Bounds from concavity in the ionic t–V model on a chain with four-rings and four sites per cell at n = 1/2

Spinless fermions move on an infinite one-dimensional lattice with sites A, B, C and D in each cell. Each cell's bonds, with the far end's cell offset in brackets, are of four types:
  α: A–D
  β: B–C
  γ: C–D
  δ: C–D(1), D–C(1)
Coordination numbers are 1 for A and B, and 4 for C and D.

  H = Σ_bonds [−t T_ij + V q_i q_j] + Σ_sites ε q_i,

with T_ij = c†_i c_j + h.c. and q_i = n_i − ½. Here t = 1 and V = −1; ε = 0.25 on A and C; ε = −0.25 on B and D. There are n = 1/2 fermions per site, or 2 per cell, and e is the ground-state energy per site. Let x = 0.25 be the size of ε. What do energy bounds at other values of x prove about w = ⟨∂H/∂x⟩ per site, in any ground state at x = 0.25?

Bounds on e and w are rounded outwards (lower ones down, upper ones up). Gaps come from the printed numbers.

Here w = 0.25⟨q_i on A⟩ − 0.25⟨q_i on B⟩ + 0.25⟨q_i on C⟩ − 0.25⟨q_i on D⟩, averaged over equivalent terms. The ground state at x = 0.25 is a trial state at any other x, so e(x) ≤ e(0.25) + (x − 0.25)w. A lower bound at a larger x therefore limits w from below, and one at a smaller x from above.

Lower bounds come from Anderson's argument. In a symmetry-averaged state equivalent terms have equal means, so one cell of H − μ Σ q_i has the same mean as any cluster operator h with the same total coefficient for each type of term. That mean is at least the lowest level of h over all particle numbers. The coefficients are optimized on the sites C0 A1 B1 C1 D1 C2, and then on A0 C0 D0 A1 B1 C1 D1 A2 B2 C2 D2 C3 D3, in 4 s a point. Sites are named by position, so B1 is site B of cell 1. Upper bounds are from matrix-product states of bond dimension up to 56. The gap between the two is given relative to the energy that the upper bound gains over uncorrelated sites, filled at random so as to minimize just the on-site terms.

At x = 0.25, with sites numbered from 1 as listed, the coefficients on six sites, at μ = 0.21, round to
  h = −T_25 − T_34 − T_45 − 2(T_15 + T_56)/2 − q_2 q_5 − q_3 q_4 − q_4 q_5 − 2(q_1 q_5 + q_5 q_6)/2 + 0.04 q_2 − 0.46 q_3 + 0.1(q_1 + q_6)/2 − 0.06 q_4 − 0.46 q_5.
With 0, 1, 2, … fermions the lowest levels are about −0.83, −1.94, −2.557, −2.50, −2.557, −2.45, −1.67. The proved minimum gives e ≥ −2.5574/4 ≥ −0.6394.

At x = 0.5, the coefficients on six sites, at μ = 0.358, round to
  h = −T_25 − T_34 − T_45 − 2(T_15 + T_56)/2 − q_2 q_5 − q_3 q_4 − q_4 q_5 − 2(q_1 q_5 + q_5 q_6)/2 + 0.142 q_2 − 0.858 q_3 + 0.121(q_1 + q_6)/2 + 0.021 q_4 − 0.858 q_5.
The levels are about −0.53, −1.82, −2.662, −2.626, −2.661, −2.661, −1.97. The proved minimum gives e ≥ −2.6618/4 ≥ −0.6655.

The table's other lower bounds, including all those on 13 sites, come from separate certificates that are not shown. Unless stated otherwise, what follows uses the better lower bound in each row.
x | lower bound, 6 sites | lower bound, 13 sites | upper bound | uncorrelated sites | gap
0 | −0.6306 | −0.5685 | – | – | –
0.0625 | −0.6312 | −0.5694 | – | – | –
0.125 | −0.6328 | −0.5721 | −0.5622 | 0.2500 | 1.2%
0.1875 | −0.6356 | −0.5766 | – | – | –
0.25 | −0.6394 | −0.5828 | −0.5735 | 0.1875 | 1.2%
0.375 | −0.6501 | −0.5991 | – | – | –
0.5 | −0.6655 | −0.6198 | −0.6108 | 0.0625 | 1.3%
0.75 | −0.7100 | −0.6709 | – | – | –
1 | −0.7694 | −0.7320 | – | – | –

The chords from x = 0.25 are:
  to 0: w ≤ (−0.5735 + 0.5685)/0.25 ≤ −0.020
  to 0.0625: w ≤ (−0.5735 + 0.5694)/0.1875 ≤ −0.021
  to 0.125: w ≤ (−0.5735 + 0.5721)/0.125 ≤ −0.011
  to 0.1875: w ≤ (−0.5735 + 0.5766)/0.0625 ≤ 0.050
  to 0.375: w ≥ (−0.5991 + 0.5735)/0.125 ≥ −0.205
  to 0.5: w ≥ (−0.6198 + 0.5735)/0.25 ≥ −0.186
  to 0.75: w ≥ (−0.6709 + 0.5735)/0.5 ≥ −0.195
  to 1: w ≥ (−0.7320 + 0.5735)/0.75 ≥ −0.212
So −0.186 ≤ w ≤ −0.021, from x = 0.5 and 0.0625. The trial state has −0.114 (uncertified). With six sites the range is −0.262 to 0.229. The short chord to 0.375 is not the best, and over so small a step the gap 0.0093 amounts to 0.074 in w.

At x = 0.125 the best chords go to 0.375 and 0: w ≥ (−0.5991 + 0.5622)/0.25 ≥ −0.148 and w ≤ (−0.5622 + 0.5685)/0.125 ≤ 0.051, against −0.065 in the trial state.
At x = 0.5 the best chords go to 0.75 and 0.25: w ≥ (−0.6709 + 0.6108)/0.25 ≥ −0.241 and w ≤ (−0.6108 + 0.5828)/0.25 ≤ −0.112, against −0.180 in the trial state.
These two ranges overlap, so they do not prove that w changes at all. Concavity also fills in the table: e(0.3125) is at least the average of −0.5828 and −0.5991, so at least −0.5910, and at most −0.5735 + 0.0625 × (−0.021) ≤ −0.5748.